Two-electron density-matrix bounds for triplet p-benzyne (C₆H₄), (8e, 8o)

The model geometry, chosen for the triplet, is planar D2h, with these bond lengths in Å: C1–C2, C1–C6, C3–C4, C4–C5 1.38; C2–C3, C5–C6 1.41; C2–H1, C3–H2, C5–H3, C6–H4 1.09. Angles: C6–C1–C2 127°, H1–C2–C1 122°. H is the Coulomb Hamiltonian of 8 electrons in the 8 natural orbitals of a ³B₁u CASSCF/def2-SVP solution, with 16 inner orbitals (5 ag, 3 b₃g, 4 b₁u, 4 b₂u) kept full. This finite model is defined by its integrals in double precision, and its lower bounds say nothing about the continuum.

Orbitals (D2h labels; main atomic weights):
1 (b₃u): π(C–C); C2/C3/C5/C6 2p 66%, C1/C4 2p 34%
2 (b₁g): π(C2–C3, C5–C6); C2/C3/C5/C6 2p 99%
3 (b₂g): π(C–C); C1/C4 2p 65%, C2/C3/C5/C6 2p 35%
4 (b₁u): nonbonding; C1/C4 2p 81%, C1/C4 2s 13%
5 (ag): nonbonding; C1/C4 2p 72%, C1/C4 2s 18%
6 (b₃u): π*(C–C); C1/C4 2p 65%, C2/C3/C5/C6 2p 34%
7 (au): π*(C2–C3, C5–C6); C2/C3/C5/C6 2p 99%
8 (b₂g): π*(C–C); C2/C3/C5/C6 2p 65%, C1/C4 2p 35%

The determinant Φ with occupations |22211000⟩ and unpaired spins up lies at −229.2246 hartree. E is H's lowest triplet eigenvalue, in millihartree (mEh) from there, and −E will be called the correlation energy. How closely does each positivity condition bound E, and what does it forbid?

Energy bounds are rounded outwards (lower ones down, upper ones up). The gaps and percentages that follow come from the printed numbers, and are rounded down where marked ≥.

⟨H⟩ is linear in the one- and two-electron density matrices (the moments), so its minimum under conditions that every state obeys is a lower bound, here certified in interval arithmetic. The minimizing moments are called the optimum. With annihilators a, occupations n = a†a and their total N, ⟨B†B⟩ ≥ 0 for any linear combination B of monomials aa (D), a†a† (Q) or a†a (G). For aaa (T1) or a†aa (T2), the three-electron terms cancel in ⟨B†B + BB†⟩ ≥ 0. With S_z = S = 1, the sum rules are ⟨X(N↑ − 5)⟩ = ⟨X(N↓ − 3)⟩ = ⟨XS₊⟩ = 0 for X = 1 or a†a. They fix 10 ↑↑, 15 ↑↓ and 3 ↓↓ electron pairs, and 3, 15 and 10 hole pairs. The 480 distinct moments fill blocks of these sizes.
operators | Ag | B₁g | B₂g | B₃g | Au | B₁u | B₂u | B₃u
D, Q, ΔS_z = 0 | 12 | 4 | 8 | 8 | 4 | 12 | 8 | 8
D, Q, ΔS_z = ±1 | 2 | 2 | 4 | 4 | 2 | 6 | 4 | 4
G, ΔS_z = 0 | 24 | 8 | 16 | 16 | 8 | 24 | 16 | 16
G, ΔS_z = ±1 | 12 | 4 | 8 | 8 | 4 | 12 | 8 | 8
T1, ΔS_z = ±1/2 | 28 | 28 | 32 | 24 | 28 | 28 | 24 | 32
T1, ΔS_z = ±3/2 | 7 | 7 | 6 | 8 | 7 | 7 | 8 | 6
T2, ΔS_z = ±1/2 | 92 | 92 | 112 | 72 | 92 | 92 | 72 | 112
T2, ΔS_z = ±3/2 | 28 | 28 | 32 | 24 | 28 | 28 | 24 | 32

H couples Φ by V = 106 mEh to a function with occupations |21111110⟩ that lies Δ = 684 above it, so those two alone reach about Δ/2 − √(V² + Δ²/4) = −16. Full CI (300 ³B₁u functions) gives a state Ψ with the leading weights |22211000⟩ 0.864, |21111110⟩ 0.033, |20211020⟩ 0.023, |22011200⟩ 0.020, |12111101⟩ 0.013, |11211011⟩ 0.013 and occupations 1.956, 1.896, 1.886, 1.001, 0.999, 0.114, 0.107, 0.041. Ψ proves E ≤ −79.623 and is numerically exact, so a lower bound's gap to that is its own slack. Among cheaper upper bounds, CISD (51 functions) gives −73.0, CISDT (147 functions) gives −74.7 and CISDTQ (249 functions) gives −79.524, with excitations counted by orbital occupations.

In the ladder, Pauli caps each spin orbital at one electron. An eigenvalue is the least value of a condition's mean square over B with coefficients of norm 1, and the last column has those below −10⁻⁵ of the next two conditions, at each optimum.
conditions | E ≥ | gap | gap over −E | seconds | eigenvalues
D | −2802 | 2722.377 | 3419% | 0.1 | Q −3.0, G −12
D+Pauli | −2492 | 2412.377 | 3030% | 0.1 | Q −1.0, G −5.0
DQ | −1112 | 1032.377 | 1297% | 0.1 | G −2.2, T1 −0.38
DG | −98.60 | 18.977 | 24% | 0.3 | Q −0.045, T1 −0.047
DQG | −93.69 | 14.067 | 18% | 0.3 | T1 −0.014, T2 −0.025
DQG+T1 | −84.47 | 4.847 | 6.1% | 0.6 | T2 −0.0047
DQG+T2 | −80.336 | 0.713 | 0.90% | 3.4 | T1 −0.00013
DQG+T1+T2 | −80.330 | 0.707 | 0.89% | 3.9 | –

D alone lets orbital 3 [π(C–C)] hold 3.74 electrons, and Pauli closes 11% of the D gap.

The D+Pauli optimum violates Q, for example on orbitals 1, 3 [π(C–C)]. For B = a†₁↑a†₃↑, B†B = (1−n₁↑)(1−n₃↑) = 1 − n₁↑ − n₃↑ + n₁↑n₃↑ has the mean 0.001 in Ψ, but −0.834 in that optimum. In all, Q closes 57% of the D+Pauli gap. Imposing this inequality alone gains next to nothing. All of Q on these 2 orbitals gives E ≥ −2407, or 6.2% of the gain from Q.

The DQ optimum violates G, for example on orbitals 3 [π(C–C)], 4, 5 [nonbonding] and 6 [π*(C–C)]. Take B₁ = a†₄↑a₃↓ and B₂ = a†₅↑a₆↓.
rounded mean of | Ψ | DQ
B₁†B₁ = n₃↓(1−n₄↑) = n₃↓ − n₃↓n₄↑ | 0.002 | −0.105
B₂†B₂ = (1−n₅↑)n₆↓ = n₆↓ − n₅↑n₆↓ | 0.000 | −0.108
B₁†B₂ = a†₃↓a₄↑a†₅↑a₆↓ = a†₃↓a†₅↑a₆↓a₄↑ | 0.000 | −0.741
The last column's −0.108 for B₂ is already impossible, and the cross term makes it worse. For B = B₁ + B₂, ⟨B†B⟩ = −0.105 − 0.108 − 2×0.741 = −1.695, against 0.002 in Ψ. In all, G closes 99% of the DQ gap. Imposing this 2×2 block alone gives E ≥ −1106, or 0.6% of the gain from G. All of G on these 4 orbitals gives E ≥ −925, or 18% of that gain.

The DG optimum violates Q, for example on orbitals 2 [π(C2–C3, C5–C6)], 3 [π(C–C)], 6 [π*(C–C)] and 7 [π*(C2–C3, C5–C6)]. Take B₁ = a†₂↑a†₇↑ and B₂ = a†₃↑a†₆↑.
rounded mean of | Ψ | DG
B₁†B₁ = (1−n₂↑)(1−n₇↑) = 1 − n₂↑ − n₇↑ + n₂↑n₇↑ | 0.020 | 0.011
B₂†B₂ = (1−n₃↑)(1−n₆↑) = 1 − n₃↑ − n₆↑ + n₃↑n₆↑ | 0.015 | 0.006
B₁†B₂ = a₇↑a₂↑a†₃↑a†₆↑ = a†₃↑a†₆↑a₇↑a₂↑ | −0.007 | −0.018
In the last column the cross term's size exceeds the Cauchy–Schwarz limit √(0.011×0.006) = 0.008. For B = B₁ + B₂, ⟨B†B⟩ = 0.011 + 0.006 − 2×0.018 = −0.019, against 0.021 in Ψ. In all, Q closes 26% of the DG gap. Imposing this 2×2 block alone gives E ≥ −98.23, or 7.5% of the gain from Q. All of Q on these 4 orbitals gives E ≥ −97.35, or 25% of that gain.

The DQG optimum violates T1, for example on orbitals 1 [π(C–C)], 2 [π(C2–C3, C5–C6)], 3 [π(C–C)], 6 [π*(C–C)] and 7 [π*(C2–C3, C5–C6)]. Take B₁ = a₃↓a₂↓a₁↓ and B₂ = a₇↓a₆↓a₁↓ (braces are anticommutators).
rounded mean of | Ψ | DQG
{B₁†, B₁} = n₁↓n₂↓n₃↓ + (1−n₁↓)(1−n₂↓)(1−n₃↓) = 1 − n₁↓ − n₂↓ − n₃↓ + n₁↓n₂↓ + n₁↓n₃↓ + n₂↓n₃↓ | 0.872 | 0.881
{B₂†, B₂} = n₁↓n₆↓n₇↓ + (1−n₁↓)(1−n₆↓)(1−n₇↓) | 0.015 | −0.001
{B₁†, B₂} = [n₁↓ + (1−n₁↓)]a†₂↓a†₃↓a₇↓a₆↓ = a†₂↓a†₃↓a₇↓a₆↓ | −0.075 | −0.086
The last column's −0.001 for B₂ is already impossible, and the cross term makes it worse. For B = B₁ + 7B₂, ⟨B†B + BB†⟩ = 0.881 − 49×0.001 − 14×0.086 = −0.372, against 0.557 in Ψ. In all, T1 closes 66% of the DQG gap. Imposing this 2×2 block alone gives E ≥ −93.57, or 1.3% of the gain from T1. All of T1 on these 5 orbitals gives E ≥ −91.79, or 21% of that gain.

The DQG optimum violates T2, for example on orbitals 3 [π(C–C)], 7 [π*(C2–C3, C5–C6)] and 8 [π*(C–C)]. For B = a†₇↓a₈↑a₃↑, {B†, B} = n₃↑(1−n₇↓)n₈↑ + (1−n₃↑)n₇↓(1−n₈↑) = n₇↓ − n₃↑n₇↓ + n₃↑n₈↑ − n₇↓n₈↑ has the mean 0.011 in Ψ, but −0.008 in that optimum. In all, T2 closes 95% of the DQG gap. Imposing this inequality alone gives E ≥ −93.60, or 0.7% of the gain from T2. All of T2 on these 3 orbitals gives E ≥ −93.25, or 3.3% of that gain.

T2 closes 85% of the DQG+T1 gap. Its eigenvalue −0.0047 at that optimum belongs to B = 0.59 a†₃↓a₈↑a₁↓ − 0.31 n₁↓a₆↑ − 0.26 n₈↑a₆↑ − 0.20 a†₁↑a₈↑a₃↑ + 0.18 a†₇↓a₈↓a₂↑ + …

The optima's moments, here and above, are uncertified. In this selection, n with no arrow counts both spins, and S is an orbital's spin.
rounded mean of | Ψ | DQG+T1+T2 | DQG+T1 | DQG | DQ
n₁ | 1.956 | 1.955 | 1.954 | 1.946 | 1.000
n₂ | 1.896 | 1.894 | 1.883 | 1.882 | 1.000
n₃ | 1.886 | 1.883 | 1.869 | 1.867 | 1.000
n₄ | 1.001 | 1.002 | 1.008 | 1.006 | 1.000
n₅ | 0.999 | 0.998 | 0.997 | 0.995 | 1.000
n₆ | 0.114 | 0.117 | 0.128 | 0.130 | 1.000
n₇ | 0.107 | 0.109 | 0.120 | 0.121 | 1.000
n₈ | 0.041 | 0.042 | 0.042 | 0.053 | 1.000
a†₇↑a†₇↓a₂↓a₂↑ | −0.152 | −0.152 | −0.150 | −0.148 | 0.000
a†₆↑a†₆↓a₃↓a₃↑ | −0.140 | −0.140 | −0.140 | −0.133 | 0.000
a†₈↑a†₈↓a₁↓a₁↑ | −0.043 | −0.042 | −0.041 | −0.021 | 0.000
S₄·S₅ | 0.246 | 0.246 | 0.242 | 0.243 | 0.077
S₃·S₇ | −0.023 | −0.024 | −0.023 | −0.026 | 0.063

So −80.330 ≤ E ≤ −79.623. CISD provably holds at least 73.0/93.69 ≥ 77.9% of the correlation energy by DQG, and 73.0/80.330 ≥ 90.8% by DQG+T1+T2.